A Landau-level droplet of seven spin-polarized fermions at L = 44 with V₁ repulsion: bounds from smaller clusters

Seven spin-polarized fermions in the plane are restricted to one Landau level, with orbitals of angular momentum 0, 1, 2, … and total angular momentum L = 44, which leaves 618 states. A pair of relative angular momentum m (odd) has the energy V_m = 1 at m = 1 and 0 beyond. Bound the least interaction energy E.

Bounds are rounded outwards (lower ones down, upper ones up). Gaps come from the printed numbers.

The energy is Σ V_m n_m, where n_m ≥ 0 is the mean number of pairs with that m, so conditions on the n_m bound it from below. The m of the 21 pairs sum to 7/2 times the part of L that isn't in the centre of mass, so Σ m n_m ≤ 7·44/2 = 154, a mean m ≤ 22/3. That allows n₃ = 21, so it gives only E ≥ 0.

The guiding-centre structure factor at wave number √x is a mean square. Averaged over directions, that says S(x) = 3.5 exp(x/2) + Σ n_m L_m(x) ≥ 0, with Laguerre's L_m. With the first term rounded up, that optimum has S(1) ≈ 5.78 + 21·(−0.667) ≈ −8.2. Imposing it at 19 points up to x = 5 moves the optimum to n₃ ≈ 6.95, n₅ ≈ 7.37, n₁₃ ≈ 1.96 and n₁₅ ≈ 4.72, and gains nothing.

Clusters give another bound. Let e_k(M) be the least energy of k particles with angular momentum M. Any k of the seven have the same energy per pair as the whole, and a mean internal M ≤ 44(k − 1)/6, so the lower convex hull of e_k over all M ≤ 44 bounds that energy. Only M near the mean are listed, but the hull also takes in the others, bounded by diagonalization or by the hull for k − 1.
k = 3, mean M ≤ 44/3: the bound on e₃(9) is already 0, so there is no gain.
k = 4, mean M ≤ 22: the bound on e₄(18) is already 0, so there is no gain.
k = 5, mean M ≤ 88/3: for M = 25 to 34, e₅ ≥ 0.4191, 0.4191, 0.4191, 0.4191, 0.4191, 0, 0, 0, 0, 0. The hull rests on M = 25 and 30, so E ≥ (21/10)·[(2/15)·0.4191 + (13/15)·0] ≥ 0.11.
k = 6, mean M ≤ 110/3: for M = 32 to 41, e₆ ≥ 1.5481, 1.2347, 1.2347, 0.8329, 0.8329, 0.8329, 0.8329, 0.4146, 0.4146, 0.4129. The hull rests on M = 35 and 39, so E ≥ (21/15)·[(7/12)·0.8329 + (5/12)·0.4146] ≥ 0.92.

From above, the best single configuration, in the orbitals 0, 4, 6, 7, 8, 9, 10, has n₁, n₃, …, n₁₅ ≈ 3.26, 4.43, 3.45, 1.99, 1.56, 1.73, 1.85, 1.46 and, from all its unrounded n_m, E ≤ 3.27. Diagonalization gives 1.99, 5.85, 3.14, 2.09, 1.77, 1.73, 1.55, 1.27 and E ≤ 2.00.
bound | largest matrix | E ≥ | gap/2.00 | time
pairs | 1 | 0.00 | 100% | –
pairs and S(x) | 1 | 0.00 | 100% | 20 ms
k = 3 | 30 | 0.00 | 100% | 20 ms
k = 4 | 120 | 0.00 | 100% | 30 ms
k = 5 | 333 | 0.11 | 95% | 90 ms
k = 6 | 1057 | 0.92 | 54% | 0.7 s

For L = 41 to 46, the best of these methods, rerun at each L, put E in [1.33, 2.28], [1.16, 2.28], [1.04, 2.17], [0.92, 2.00], [0.80, 1.40], [0.67, 1.40].